6 to 48 fermions held together by gravity

N identical fermions move in the three-dimensional continuum at zero total momentum, with H = Σpᵢ²/2m + Σv(rᵢⱼ) over all pairs and v(r) = −1/r. Units are ħ = m = 1. They have four spin states. Bound the bottom E of the spectrum when these hold 2 + 2 + 1 + 1, 4 + 4 + 3 + 3, 6 + 6 + 6 + 5 or 12 + 12 + 12 + 12 particles.

Bounds are rounded outwards (lower ones down, upper ones up), with each boson energy in the summary rounded up. Gaps come from the printed numbers.

Pairs. At zero total momentum H is the sum over pairs of ap² + v with a = 2/N (Hall–Post), so an even pair is above that operator's lowest even level, and an odd pair above its lowest odd one (0 if there is none). Even pairs outnumber odd ones by at most Σ(column − row) over the Young diagram whose columns are the spin populations.
Stars. H is also half the sum, over each choice of a central particle, of the others moving independently around it in ap² + v with a = 1/(N − 1) (Lévy-Leblond). They must fill its levels by Pauli's rule. Let Fₙ be the sum of the lowest n states; labels such as 1p count the levels within a partial wave. A spin state with n particles then contributes [(N − n)Fₙ + nFₙ₋₁]/2.
Upper bounds come from determinants of oscillator orbitals, the lowest being exp(−r²/2s), filled in the order x, y, z, xx, xy, xz, yy, …. With Q quanta, their internal kinetic energy is (Q + (3/2)(N − 1))/2s, and their potential energy is a sum of Talmi integrals Iₖ, the means of v in the densities r²ᵏ exp(−r²/2s). As v is concave in r², any tangent α + λr² lies above it, and that solvable problem bounds E from the same side (envelope theory).

N = 2 + 2 + 1 + 1. At a = 1/3 the even and odd levels are −3/4 and −3/16. The diagram gives 5, so at least 5 of the 15 pairs are odd, and E ≥ 10 × (−3/4) + 5 × (−3/16) ≥ −8.44. At a = 1/5 the lowest states are at or above −5/4 (1s) and −5/16 (2s), so E ≥ 4 F₂ + 7 F₁ = 4 × (−25/16) + 7 × (−5/4) ≥ −15.00. The determinant has Q = 2 and ⟨H⟩ = 4.75/s + (39/4)I₀ + (9/2)I₁ + (3/4)I₂. At s = 0.82, I₀, I₁, … ≈ −0.88112, −0.58741, −0.46993, so ⟨H⟩ ≈ 5.793 − 11.587 and E ≤ −5.79. The tangent at r = 2.4 has α ≈ −0.6250 and λ ≈ 0.03617, so E ≤ 15α + 9.5√(12λ) ≤ −3.11.

N = 4 + 4 + 3 + 3. At a = 1/7 the even and odd levels are −7/4 and −7/16. The diagram gives 1, so at least 45 of the 91 pairs are odd, and E ≥ 46 × (−7/4) + 45 × (−7/16) ≥ −100.2. At a = 1/13 the lowest states are at or above −13/4 (1s) and −13/16 (2s, 1p ×3), so E ≥ 10 F₄ + 15 F₃ + 3 F₂ = 10 × (−91/16) + 15 × (−39/8) + 3 × (−65/16) ≥ −142.2. The determinant has Q = 10 and ⟨H⟩ = 14.75/s + (147/4)I₀ + (77/2)I₁ + (63/4)I₂. At s = 0.273, I₀, I₁, … ≈ −1.527, −1.018, −0.8144, so ⟨H⟩ ≈ 54.0 − 108.1 and E ≤ −54.1. The tangent at r = 1.47 has α ≈ −1.0204 and λ ≈ 0.15740, so E ≤ 91α + 29.5√(28λ) ≤ −30.9.

N = 6 + 6 + 6 + 5. At a = 2/23 the even and odd levels are −23/8 and −23/32. The diagram gives −22, so on average at least 137.5 of the 253 pairs are odd, and E ≥ 115.5 × (−23/8) + 137.5 × (−23/32) ≥ −430.9. At a = 1/22 the lowest states are at or above −11/2 (1s), −11/8 (2s, 1p ×3) and −11/18 (3s), so E ≥ 25.5 F₆ + 18 F₅ + 2.5 F₄ = 25.5 × (−209/18) + 18 × (−11) + 2.5 × (−77/8) ≥ −518.2. The determinant has Q = 26 and ⟨H⟩ = 29.5/s + (627/8)I₀ + (843/8)I₁ + (239/8)I₂ + (189/8)I₃ + (63/4)I₄. At s = 0.166, I₀, I₁, … ≈ −1.9583, −1.3056, −1.0444, −0.89524, −0.79577, so ⟨H⟩ ≈ 177.7 − 355.9 and E ≤ −178.2. The tangent at r = 1.25 has α ≈ −1.200 and λ ≈ 0.2560, so E ≤ 253α + 59√(46λ) ≤ −101.1.

N = 12 + 12 + 12 + 12. At a = 1/24 the even and odd levels are −6 and −3/2. The diagram gives −192, so at least 660 of the 1128 pairs are odd, and E ≥ 468 × (−6) + 660 × (−3/2) ≥ −3798. At a = 1/47 the lowest states are at or above −47/4 (1s), −47/16 (2s, 1p ×3) and −47/36 (3s, 2p ×3, 1d ×5), so E ≥ 72 F₁₂ + 24 F₁₁ = 72 × (−1175/36) + 24 × (−94/3) ≥ −3102. The determinant has Q = 84 and ⟨H⟩ ≈ 77.25/s − 581.2/√s. At s = 0.0707, ⟨H⟩ ≈ 1093 − 2186 and E ≤ −1093. The tangent at r = 0.9 has α ≈ −1.667 and λ ≈ 0.6859, so E ≤ 1128α + 154.5√(96λ) ≤ −626.

Summary. The first bound puts every pair in the even level. The gap is between the best lower bound and the upper one, relative to the size of the lower bound.
N | no Pauli rule | parity | stars | upper bound | gap
2 + 2 + 1 + 1 | −11.25 | −8.44 | −15.00 | −5.79 | 31% (parity)
4 + 4 + 3 + 3 | −159.3 | −100.2 | −142.2 | −54.1 | 46% (parity)
6 + 6 + 6 + 5 | −727.4 | −430.9 | −518.2 | −178.2 | 59% (parity)
12 + 12 + 12 + 12 | −6768 | −3798 | −3102 | −1093 | 65% (stars)
Subtracting the energy of a Gaussian state of as many bosons proves that antisymmetry costs at least −8.44 + 9.54 = 1.10 for N = 6, −100.2 + 135.1 = 34.9 for N = 14, −430.9 + 617.4 = 186.5 for N = 23 and −3102 + 5744 = 2642 for N = 48.